Positive operators on three qubits: is AB + BA ≥ 0?

X, Y, Z are Pauli matrices, and a string is a product of them. Show that A and B are nonnegative, and decide whether AB + BA ≥ 0, as it would be for numbers.
  (a) A = 6 − X₂ − X₁Z₂ + 4Z₂X₃; B = 5 − X₂ + 2Z₁X₂ − 3Z₂X₃
  (b) A = 10 − 3X₂ − 4X₁Z₂ − 4Z₂X₃; B = 7 − 2X₂ − 4Z₁X₂ − 3Z₂X₃
  (c) A = 8 + 3X₂ + 4X₁Z₂ + 3Z₂X₃; B = 7 − 4X₂ + 2Z₁X₂ − Z₂X₃
  (d) A = 6 + X₂ + 4X₁Z₂ + Z₂X₃; B = 5 − 3X₂ + Z₁X₂ + Z₂X₃

Bounds are rounded outwards (lower ones down, upper ones up).

(a) A sum Σ aP of mutually anticommuting strings squares to Σ a², so it is at least −√(Σ a²). Splitting the terms into such groups,
  −X₂ + 4Z₂X₃ ≥ −√(1 + 16) = −√17
  −X₁Z₂ ≥ −1
and A ≥ 5 − √17 ≥ 0.87. Likewise
  2Z₁X₂ − 3Z₂X₃ ≥ −√(4 + 9) = −√13
  −X₂ ≥ −1
and B ≥ 4 − √13 ≥ 0.39. If A and B commuted, that would settle it. But AB − BA = −14iY₂X₃ + 2iX₁Y₂ + 16iZ₁Y₂X₃.

Anticommuting pairs drop out of the symmetric product: AB + BA = 38 − 4Z₁ − 22X₂ − 4Y₁Y₂ + 6X₁X₃ − 10X₁Z₂ + 4Z₂X₃ + 24Z₁X₂. The question is whether M = AB + BA = 38 + 2H is nonnegative, where H = −2Z₁ − 11X₂ − 2Y₁Y₂ + 3X₁X₃ − 5X₁Z₂ + 2Z₂X₃ + 12Z₁X₂.

Take these blocks side by side (unnormalized, with Z = 1 on ↑):
  2|↑↑⟩ + 6|↓↑⟩ + 5|↓↓⟩ on sites 1 and 2, with ⟨X₁⟩ = ⟨X₁Z₂⟩ = 24/65, ⟨Z₁⟩ = −57/65, ⟨X₂⟩ = 12/13, ⟨Z₂⟩ = 3/13, ⟨Y₁Y₂⟩ = −4/13, ⟨Z₁X₂⟩ = −12/13
  |↑⟩ − |↓⟩ on site 3, with ⟨X₃⟩ = −1
A term's mean is the product of its parts' means in the blocks. This gives ⟨H⟩ = −2·(−57/65) − 11·(12/13) − 2·(−4/13) + 3·(24/65)·(−1) − 5·(24/65) + 2·(3/13)·(−1) + 12·(−12/13) = −1448/65 ≤ −22.2769. Then ⟨M⟩ = 38 + 2·(−1448/65) = −426/65 ≤ −6.5538, so the inequality is false. M's least eigenvalue (uncertified) is about −6.564.

(b) Grouping the terms,
  −3X₂ − 4X₁Z₂ ≥ −√(9 + 16) = −5
  −4Z₂X₃ ≥ −4
and A ≥ 1. Likewise
  −4Z₁X₂ − 3Z₂X₃ ≥ −√(16 + 9) = −5
  −2X₂ ≥ −2
and B ≥ 0. But AB − BA = −2iY₂X₃ + 16iX₁Y₂ + 32iZ₁Y₂X₃.

Now AB + BA = 176 + 24Z₁ − 82X₂ + 32Y₁Y₂ + 24X₁X₃ − 56X₁Z₂ − 116Z₂X₃ − 80Z₁X₂. The question is whether M = AB + BA = 176 + 2H is nonnegative, where H = 12Z₁ − 41X₂ + 16Y₁Y₂ + 12X₁X₃ − 28X₁Z₂ − 58Z₂X₃ − 40Z₁X₂.

Take these blocks side by side:
  |↑↑⟩ + 2|↑↓⟩ − |↓↓⟩ on sites 1 and 2, with ⟨X₁⟩ = ⟨Z₂⟩ = −2/3, ⟨Z₁⟩ = ⟨X₂⟩ = ⟨X₁Z₂⟩ = ⟨Z₁X₂⟩ = 2/3, ⟨Y₁Y₂⟩ = 1/3
  |↑⟩ − |↓⟩ on site 3, with ⟨X₃⟩ = −1
This gives ⟨H⟩ = 12·(2/3) − 41·(2/3) + 16·(1/3) + 12·(−2/3)·(−1) − 28·(2/3) − 58·(−2/3)·(−1) − 40·(2/3) = −90. Then ⟨M⟩ = 176 + 2·(−90) = −4, so the inequality is false. M's least eigenvalue is about −4.621.

(c) Grouping the terms,
  3X₂ + 4X₁Z₂ ≥ −√(9 + 16) = −5
  3Z₂X₃ ≥ −3
and A ≥ 0. Likewise
  −4X₂ − Z₂X₃ ≥ −√(16 + 1) = −√17
  2Z₁X₂ ≥ −2
and B ≥ 5 − √17 ≥ 0.87. But AB − BA = −18iY₂X₃ − 32iX₁Y₂ + 12iZ₁Y₂X₃.

Now AB + BA = 82 + 12Z₁ − 22X₂ + 16Y₁Y₂ − 8X₁X₃ + 56X₁Z₂ + 26Z₂X₃ + 32Z₁X₂. The question is whether M = AB + BA = 82 + 2H is nonnegative, where H = 6Z₁ − 11X₂ + 8Y₁Y₂ − 4X₁X₃ + 28X₁Z₂ + 13Z₂X₃ + 16Z₁X₂.

Take the state:
  |↑↑↑⟩ − 4|↑↓↑⟩ − 4|↑↓↓⟩ − 3|↓↑↑⟩ − 2|↓↑↓⟩ − 6|↓↓↑⟩ − 6|↓↓↓⟩ on sites 1, 2 and 3, with ⟨Z₁⟩ = −26/59, ⟨X₂⟩ = ⟨Y₁Y₂⟩ = 26/59, ⟨X₁Z₂⟩ = −51/59, ⟨X₁X₃⟩ = 46/59, ⟨Z₁X₂⟩ = −34/59, ⟨Z₂X₃⟩ = −46/59
This gives ⟨H⟩ = 6·(−26/59) − 11·(26/59) + 8·(26/59) − 4·(46/59) + 28·(−51/59) + 13·(−46/59) + 16·(−34/59) = −2988/59 ≤ −50.6440. Then ⟨M⟩ = 82 + 2·(−2988/59) = −1138/59 ≤ −19.2881, so the inequality is false. M's least eigenvalue is about −19.396.

(d) Grouping the terms,
  X₂ + 4X₁Z₂ ≥ −√(1 + 16) = −√17
  Z₂X₃ ≥ −1
and A ≥ 5 − √17 ≥ 0.87. Likewise
  −3X₂ + Z₂X₃ ≥ −√(9 + 1) = −√10
  Z₁X₂ ≥ −1
and B ≥ 4 − √10 ≥ 0.83. But AB − BA = −8iY₂X₃ − 24iX₁Y₂ + 2iZ₁Y₂X₃.

Now AB + BA = 56 + 2Z₁ − 26X₂ + 8Y₁Y₂ + 8X₁X₃ + 40X₁Z₂ + 22Z₂X₃ + 12Z₁X₂. The question is whether M = AB + BA = 56 + 2H is nonnegative, where H = Z₁ − 13X₂ + 4Y₁Y₂ + 4X₁X₃ + 20X₁Z₂ + 11Z₂X₃ + 6Z₁X₂.

Take these blocks side by side:
  5|↑↑⟩ − 7|↓↑⟩ − 3|↓↓⟩ on sites 1 and 2, with ⟨X₁⟩ = ⟨X₁Z₂⟩ = −70/83, ⟨Z₁⟩ = −33/83, ⟨X₂⟩ = 42/83, ⟨Z₂⟩ = 65/83, ⟨Y₁Y₂⟩ = 30/83, ⟨Z₁X₂⟩ = −42/83
  |↑⟩ − |↓⟩ on site 3, with ⟨X₃⟩ = −1
This gives ⟨H⟩ = −33/83 − 13·(42/83) + 4·(30/83) + 4·(−70/83)·(−1) + 20·(−70/83) + 11·(65/83)·(−1) + 6·(−42/83) = −2546/83 ≤ −30.6746. Then ⟨M⟩ = 56 + 2·(−2546/83) = −444/83 ≤ −5.3493, so the inequality is false. M's least eigenvalue is about −5.431.